A stack of four layers of electrons

Fermions with the Coulomb interaction fill parallel planes, each with density 1/(πr_s²) and a neutralizing background in that plane, with no tunnelling. In Hartree units, we bound the ground-state energy per particle, ε, for d = 6, 10 and 20.

Layer | Height z | Charge | r_s | Flavours | Principal masses
1 | 0 | −1 | 15 | 2 | 5
2 | d | −1 | 10 | 2 | 1, 2
3 | 3d | −1 | 8 | 2 | 2
4 | 4d | −1 | 20 | 6 | 5, 25

Bounds on ε are rounded outwards (lower ones down, upper ones up). Gaps and the trial's gain come from the printed numbers.

A layer with ν flavours has kinetic energy at least t = 1/(ν m r_s²), and its Fermi sea has the exchange energy −8/(3π√ν r_s), with m the masses' geometric mean and exchange reduced by the ellipse. From above, each layer is independently a sea, a polarized sea or a crystal (a polarized determinant of Gaussians on a triangular lattice). Let x be its share of the particles.

Layer | Share x | t | Exchange | Best state | Kinetic | Potential
1 | 64/469 | 0.000444 | −0.0400 | crystal | 0.00339 | −0.07004
2 | 144/469 | 0.003536 | −0.0596 | crystal | 0.01298 | −0.09742
3 | 225/469 | 0.003906 | −0.0750 | crystal | 0.01565 | −0.12425
4 | 36/469 | 0.0000373 | −0.0167 | crystal | 0.00187 | −0.05365
So Σxt = 0.00302 and ε ≤ −0.0910.

From below (Onsager, Lieb–Narnhofer), smear each charge of layer i, and its background, over a ball of radius Rᵢ, and let zᵢⱼ be the layers' distances. By Newton's theorem that can only lower repulsion. The smeared energy is positive, once the self-energies 3x/(5R) are added. A sheet's potential is −2πn|z|, so unsmearing the backgrounds costs xᵢ⟨|zᵢⱼ + h − h′| − zᵢⱼ⟩/r_s,j² for each ordered pair of layers, h and h′ being heights in their balls. Within a layer that's 18xR/(35r_s²). For hollow shells 3/5 and 18/35 become 1/2 and 2/3.

d = 6 | 1 | 2 | 3 | 4
R | 10.2 | 9.2 | 8.1 | 9.7
R/r_s | 0.68 | 0.92 | 1.0 | 0.49
self-energy | 0.00803 | 0.02002 | 0.03554 | 0.00475
own background | 0.00318 | 0.01453 | 0.03123 | 0.00096
The overlap 1–2 (10.2 + 9.2 > 6) costs 0.00293, 3–4 (8.1 + 9.7 > 6) costs 0.00199 and 2–3 (9.2 + 8.1 > 12) costs 0.00022. The remaining overlaps 1–3 and 2–4 together cost less than 0.00001. So ε ≥ 0.00302 − 0.06834 − 0.04990 − 0.00515, which certifies −0.1204.

d = 10 | 1 | 2 | 3 | 4
R | 11.9 | 10.1 | 8.5 | 12.1
R/r_s | 0.79 | 1.0 | 1.1 | 0.61
self-energy | 0.00688 | 0.01824 | 0.03386 | 0.00381
own background | 0.00371 | 0.01595 | 0.03277 | 0.00119
The overlap 1–2 (11.9 + 10.1 > 10) costs 0.00117 and 3–4 (8.5 + 12.1 > 10) costs 0.00076. So ε ≥ 0.00302 − 0.06279 − 0.05362 − 0.00193, which certifies −0.1154.

d = 20 | 1 | 2 | 3 | 4
R | 15.7 | 10.7 | 8.6 | 18.7
R/r_s | 1.0 | 1.1 | 1.1 | 0.94
self-energy | 0.00522 | 0.01722 | 0.03347 | 0.00246
own background | 0.00490 | 0.01690 | 0.03315 | 0.00185
The overlap 3–4 (8.6 + 18.7 > 20) costs 0.00006 and 1–2 (15.7 + 10.7 > 20) costs 0.00003. So ε ≥ 0.00302 − 0.05837 − 0.05680 − 0.00009, which certifies −0.1123.

ε ≥ | d = 6 | d = 10 | d = 20
equal shells | −0.1261 (R = 7.1) | −0.1214 (R = 7.7) | −0.1201 (R = 8.1)
unequal shells | −0.1255 | −0.1202 | −0.1167
unequal balls | −0.1204 | −0.1154 | −0.1123
best gap/0.0940, the trial's gain over Σxt | 31% | 26% | 23%